Moment hierarchy for the spin-1/2 Heisenberg model on the staggered dimer square lattice, J = (1, −0.5, −0.3)

Spins 1/2 sit on the infinite staggered dimer square lattice. Its 2D cell has two sites (A1, A2), and A2(−1,1) is A2 shifted by (−1,1) cells. Each cell's four bonds form three symmetry classes:
class 1, J₁ = 1: A1–A2 (making dimers)
class 2, J₂ = −0.5: A1–A2(−1,1) (making dimers)
class 3, J₃ = −0.3: A1–A2(−1,0), A1–A2(0,1) (making chains)
H = Σ J Sᵢ·Sⱼ counts each bond once, with ħ = 1. Bound the ground-state energy per site, e.

Bounds and proved ranges are rounded outwards (lower ends down, upper ends up), and a tiny safety margin can shift even round values. Gaps and percentages come from the printed numbers.

Let c₁, c₂, c₃ be the means of ⟨S·S⟩ over each class. Then e = 0.5 c₁ − 0.25 c₂ − 0.3 c₃. Adding angular momenta shows c₁ ≥ −3/4 on a bond, −c₂ ≥ −1/4 on a bond and −c₃ ≥ −1/4 on a bond. Multiplying by 0.5, 0.25 and 0.3 and summing gives e ≥ −0.5125.

Any state bounds e from above. These repeat a unit along the given cell vectors, perhaps with commuting or disjoint gates on top, so that interval arithmetic can evaluate them on the infinite lattice.
optimized unit | repeated by | e ≤
14 unentangled spins | (3,−4) (1,1) | −0.2032
14 spins with 28 commuting gates exp(−iθSᶻSᶻ), one a bond, in local axes | (3,−4) (1,1) | −0.375 + 10⁻⁶
one 14-site cluster | (3,−4) (1,1) | −0.3849
one 14-site cluster joined by two 4-site and two 3-site gates | (3,−4) (1,1) | −0.3865

The matrix ⟨P†Q⟩ over any list of operators is positive semidefinite in every state. A ground state averaged over symmetries keeps its energy, so entries can be equated under translations and 4 point operations, and many vanish or coincide by spin symmetries and time reversal. Optimizing over the remaining entries, or moments, is a semidefinite program, whose dual certificate is verified in interval arithmetic. The list is centred on A1, with 1 included, and reach is the sum of an operator's sites' distances from the centre, in bonds. For example, with A1, A2, A2(−1,1) as sites 0 to 2, the matrix's real part, summed over components, includes
P \ Q | S₀ | S₁ | S₂ | iS₀×S₁ | iS₀×S₂
S₀ | 3/4 | c₁ | c₂ | −c₁ | −c₂
S₁ | c₁ | 3/4 | ⟨S₁·S₂⟩ | c₁ | 0
S₂ | c₂ | ⟨S₁·S₂⟩ | 3/4 | 0 | c₂
iS₀×S₁ | −c₁ | c₁ | 0 | 3/8 − (1/2)c₁ | (1/2)⟨S₁·S₂⟩
iS₀×S₂ | −c₂ | 0 | c₂ | (1/2)⟨S₁·S₂⟩ | 3/8 − (1/2)c₂

rung | operators added (how many) | moments | e ≥ | relative gap to −0.3865 | uncertified c₁, c₂, c₃ | seconds
1 | Sᵢ to reach 1 (5) | 6 | −0.6111 | 58% | −0.72, 0.63, 0.31 | <0.1
2 | Sᵢ to reach 5 (61) | 90 | −0.6111 | 58% | −0.72, 0.63, 0.31 | <0.1
3 | Sᵢ·Sⱼ on bonds to reach 7 (64) | 234 | −0.4271 | 11% | −0.71, 0.16, 0.11 | <0.1
4 | Sᵢ×Sⱼ on bonds to reach 5 (36) | 383 | −0.3932 | 1.7% | −0.72, 0.08, 0.05 | 0.2
5 | rank-2 SᵢSⱼ on bonds to reach 5 (36) | 383 | −0.3932 | 1.7% | −0.72, 0.08, 0.05 | 0.2
6 | products of spins two steps apart to reach 2 (42) | 775 | −0.3921 | 1.4% | −0.72, 0.08, 0.04 | 0.4
7 | three-spin products to reach 3 (72) | 1309 | −0.3917 | 1.3% | −0.72, 0.08, 0.04 | 1
8 | Sᵢ×Sⱼ on bonds to reach 11 (144); rank-2 SᵢSⱼ on bonds to reach 7 (64); products of spins two steps apart to reach 4 (138); three-spin products to reach 6 (248) | 6815 | −0.3913 | 1.2% | −0.72, 0.07, 0.04 | 62
Rank 2 is the symmetric traceless part of the tensor product, and pairs two steps apart get all three products. Three-spin products live on connected triples, as Sᵢ(Sⱼ·Sₖ) and Sᵢ·(Sⱼ×Sₖ). The levels of a bond require −c₂ ≥ −0.25, but rungs 1 and 2 have −0.63 and −0.63. Rung 3 has −0.16.

Starting from rung 7's −0.3917, each group of operators is either dropped or extended by one shell, and the extensions' gains were used to choose rung 8:
operators | e ≥ if dropped | next reach (how many) | moments | e ≥ if extended
Sᵢ | −0.3931 | 6 (85) | 1595 | −0.3917
Sᵢ·Sⱼ on bonds | −0.3917 | 9 (100) | 1487 | −0.3917
Sᵢ×Sⱼ on bonds | −0.3931 | 7 (64) | 1591 | −0.3915
rank-2 SᵢSⱼ on bonds | −0.3917 | 7 (64) | 1591 | −0.3917
products of spins two steps apart | −0.3918 | 4 (138) | 1913 | −0.3916
three-spin products | −0.3921 | 4 (88) | 1537 | −0.3917
Adding Sᵢ·Sⱼ on bonds gained 0.184 at first, but none of that is lost by dropping them now.

Rung 8 raises the −0.5125 worked out above to −0.3913, with a separate certificate that isn't printed. So −0.3913 ≤ e ≤ −0.3865, which is 0.1833 to 0.1881 below the unentangled state's −0.2032. Diagonalizing 20 sites with periods (3,2) (2,−2) gives an uncertified −0.3977, which the lower bound rules out for the infinite lattice. Minimizing and maximizing a mean under rung 7 and e ≤ −0.3865 bounds it too.
symmetry-averaged mean | rung 8, uncertified | best trial state | proved range
c₁ | −0.723 | −0.731 | −0.745 to −0.680
c₂ | 0.073 | 0.051 | 0.018 to 0.128
c₃ | 0.038 | 0.027 | 0.003 to 0.077
S·S on A1–A1(1,0) (2 steps) | −0.039 | not run | −0.082 to −0.001
S·S on A1–A1(1,1) (2 steps) | 0.008 | not run | −0.066 to 0.077
S·S on A1–A2(1,0) (3 steps) | 0.035 | not run | −0.008 to 0.076
S·S on A1–A2(−2,0) (3 steps) | −0.001 | not run | not run
S·S on A1–A1(2,0) (4 steps) | 0.001 | not run | not run

At other values of J₂, rung 7 and a state with commuting gates, its repeating unit and angles chosen afresh for each row, give these bounds, beside the rung's uncertified means:
J₂ | e ≥ | e ≤ | relative gap | c₁ | c₂ | c₃ | S·S on A1–A1(1,0)
−1.1 | −0.4257 | −0.3772 | 13% | −0.67 | 0.15 | 0.03 | −0.03
−0.9 | −0.4121 | −0.3749 | 9.9% | −0.69 | 0.13 | 0.04 | −0.03
−0.7 | −0.4006 | −0.3749 | 6.9% | −0.71 | 0.10 | 0.04 | −0.04
−0.3 | −0.3857 | −0.3749 | 2.9% | −0.73 | 0.04 | 0.04 | −0.05
−0.1 | −0.3830 | −0.3749 | 2.2% | −0.74 | 0.01 | 0.05 | −0.05
0.3 | −0.3909 | −0.3749 | 4.3% | −0.71 | −0.10 | 0.08 | −0.08